Moment hierarchy for the spin-1/2 Heisenberg model on a four-coordinated hexagonal net, J = (1, 1)

Spins 1/2 sit on an infinite four-coordinated hexagonal net. Its 3D cell has six sites (A1 to A6), and A3(0,0,−1) is A3 shifted by (0,0,−1) cells. Each cell's twelve bonds form two symmetry classes:
class 1, J₁ = 1: A1–A3, A1–A3(0,0,−1), A2–A4, A2–A4(0,0,1), A5–A6, A5–A6(0,0,−1) (making chains)
class 2, J₂ = 1: A1–A2, A1–A6(0,1,−1), A2–A5(−1,0,1), A3–A4(1,1,1), A3–A5, A4–A6 (making chains)
H = Σ J Sᵢ·Sⱼ counts each bond once, with ħ = 1. Bound the ground-state energy per site, e.

Bounds and proved ranges are rounded outwards (lower ends down, upper ends up), and a tiny safety margin can shift even round values. Gaps and percentages come from the printed numbers.

Let c₁, c₂ be the means of ⟨S·S⟩ over each class. Then e = c₁ + c₂. Squares give a first bound. Their four-spin terms cancel by S×S = iS, and an unbonded pair is given its extreme S·S.
Let S be A1's spin, and L₁ the sum over A3, A3(0,0,−1) and L₂ the sum over A2, A6(0,1,−1). For U = −3S − 0.5 L₁ − 0.5 L₂ + iS×(L₁ + L₂) and V = 1.5 + S·(L₁ + L₂),
  0 ≤ U†·U + V² = 9 + 10S·L₁ + 10S·L₂ + L₁² + 2L₁·L₂ + L₂².
On average S·L₁ = 2c₁, S·L₂ = 2c₂, L₁² ≤ 2, L₁·L₂ ≤ 1 and L₂² ≤ 2, so 20c₁ + 20c₂ ≥ −15.
Multiplying by 0.05 gives e ≥ −0.7500.

Any state bounds e from above. These repeat a unit along the given cell vectors, perhaps with commuting or disjoint gates on top, so that interval arithmetic can evaluate them on the infinite lattice.
optimized unit | repeated by | e ≤
six unentangled spins | (1,0,0) (0,1,0) (0,0,1) | −0.5 + 10⁻⁶
six spins with 12 commuting gates exp(−iθSᶻSᶻ), one a bond, in local axes | (1,0,0) (0,1,0) (0,0,1) | −0.6394
one 12-site cluster | (1,0,0) (0,1,0) (0,0,2) | −0.5923
one 16-site and one 8-site cluster joined by five 4-site and two 2-site gates | (1,1,−2) (1,0,0) (0,1,2) | −0.6418

The matrix ⟨P†Q⟩ over any list of operators is positive semidefinite in every state. A ground state averaged over symmetries keeps its energy, so entries can be equated under translations and 12 point operations, and many vanish or coincide by spin symmetries and time reversal. Optimizing over the remaining entries, or moments, is a semidefinite program, whose dual certificate is verified in interval arithmetic. The list is centred on A1, with 1 included, and reach is the sum of an operator's sites' distances from the centre, in bonds. For example, with A1, A3, A2 as sites 0 to 2, the matrix's real part, summed over components, includes
P \ Q | S₀ | S₁ | S₂ | iS₀×S₁ | iS₀×S₂
S₀ | 3/4 | c₁ | c₂ | −c₁ | −c₂
S₁ | c₁ | 3/4 | ⟨S₁·S₂⟩ | c₁ | 0
S₂ | c₂ | ⟨S₁·S₂⟩ | 3/4 | 0 | c₂
iS₀×S₁ | −c₁ | c₁ | 0 | 3/8 − (1/2)c₁ | (1/2)⟨S₁·S₂⟩
iS₀×S₂ | −c₂ | 0 | c₂ | (1/2)⟨S₁·S₂⟩ | 3/8 − (1/2)c₂

rung | operators added (how many) | moments | e ≥ | relative gap to −0.6418 | uncertified c₁, c₂ | seconds
1 | Sᵢ to reach 1 (5) | 6 | −1.5001 | 134% | −0.75, −0.75 | <0.1
2 | Sᵢ to reach 3 (45) | 111 | −1.5001 | 134% | −0.75, −0.75 | <0.1
3 | Sᵢ·Sⱼ on bonds to reach 3 (16) | 153 | −1.0001 | 56% | −0.50, −0.50 | <0.1
4 | Sᵢ×Sⱼ on bonds to reach 5 (52) | 579 | −0.7022 | 9.4% | −0.35, −0.35 | 0.4
5 | rank-2 SᵢSⱼ on bonds to reach 3 (16) | 579 | −0.7022 | 9.4% | −0.35, −0.35 | 0.4
6 | products of spins two steps apart to reach 2 (54) | 1214 | −0.6889 | 7.3% | −0.34, −0.34 | 2
7 | three-spin products to reach 2 (24) | 1316 | −0.6874 | 7.1% | −0.34, −0.34 | 2
8 | Sᵢ to reach 4 (103); Sᵢ·Sⱼ on bonds to reach 5 (52); Sᵢ×Sⱼ on bonds to reach 7 (128); rank-2 SᵢSⱼ on bonds to reach 5 (52); three-spin products to reach 3 (72) | 4415 | −0.6774 | 5.5% | −0.34, −0.34 | 48
Rank 2 is the symmetric traceless part of the tensor product, and pairs two steps apart get all three products. Three-spin products live on connected triples, as Sᵢ(Sⱼ·Sₖ) and Sᵢ·(Sⱼ×Sₖ). The levels of a three-arm star require 2c₁ + c₂ ≥ −1.25, but rungs 1, 2 and 3 have −2.25, −2.25 and −1.50. Rung 4 has −1.05.

Starting from rung 7's −0.6874, each group of operators is either dropped or extended by one shell, and the extensions' gains were used to choose rung 8:
operators | e ≥ if dropped | next reach (how many) | moments | e ≥ if extended
Sᵢ | −0.7096 | 4 (103) | 1970 | −0.6839
Sᵢ·Sⱼ on bonds | −0.6874 | 5 (52) | 1671 | −0.6874
Sᵢ×Sⱼ on bonds | −0.7082 | 7 (128) | 2794 | −0.6816
rank-2 SᵢSⱼ on bonds | −0.6874 | 5 (52) | 1671 | −0.6874
products of spins two steps apart | −0.6924 | not run | – | –
three-spin products | −0.6889 | 3 (72) | 1628 | −0.6840
Dropping Sᵢ costs most, 0.0222 or 49% of that rung's gap. Of the extensions that were run, that of Sᵢ×Sⱼ on bonds gains most, 0.0058 or 13% of that rung's gap. Adding Sᵢ·Sⱼ on bonds gained 0.5 at first, but none of that is lost by dropping them now.

Rung 8 raises the −0.7500 worked out above to −0.6774, with a separate certificate that isn't printed. So −0.6774 ≤ e ≤ −0.6418, which is 0.1418 to 0.1774 below the unentangled state's −0.5. Quantum Monte Carlo on 960 sites at temperature 1/40 gives an uncertified −0.6550 ± 0.0001, 63% of the way from the lower bound to the upper. Minimizing and maximizing a mean under rung 7 and e ≤ −0.6418 bounds it too.
symmetry-averaged mean | rung 8, uncertified | best trial state | proved range
c₁ | −0.340 | −0.318 | −0.432 to −0.210
c₂ | −0.338 | −0.324 | −0.432 to −0.210
S·S on A1–A1(0,0,1) (2 steps) | 0.192 | not run | 0.025 to 0.248
S·S on A1–A4 (2 steps) | 0.192 | not run | 0.075 to 0.244
S·S on A1–A2(0,0,−1) (3 steps) | −0.186 | not run | −0.348 to 0.039
S·S on A1–A6 (3 steps) | −0.185 | not run | −0.352 to 0.031
S·S on A1–A4(0,1,0) (4 steps) | 0.176 | not run | not run

At other values of J₂, rung 7 and a state with commuting gates, its repeating unit and angles chosen afresh for each row, give these bounds, beside the rung's uncertified means:
J₂ | e ≥ | e ≤ | relative gap | c₁ | c₂ | S·S on A1–A1(0,0,1)
0.25 | −0.4879 | −0.4439 | 9.9% | −0.45 | −0.16 | 0.20
0.5 | −0.5381 | −0.4973 | 8.2% | −0.42 | −0.24 | 0.20
0.75 | −0.6064 | −0.5634 | 7.6% | −0.38 | −0.30 | 0.20
1.25 | −0.7771 | −0.7224 | 7.6% | −0.31 | −0.37 | 0.19
1.5 | −0.8728 | −0.8102 | 7.7% | −0.28 | −0.39 | 0.18
2 | −1.0761 | −0.9947 | 8.2% | −0.24 | −0.42 | 0.16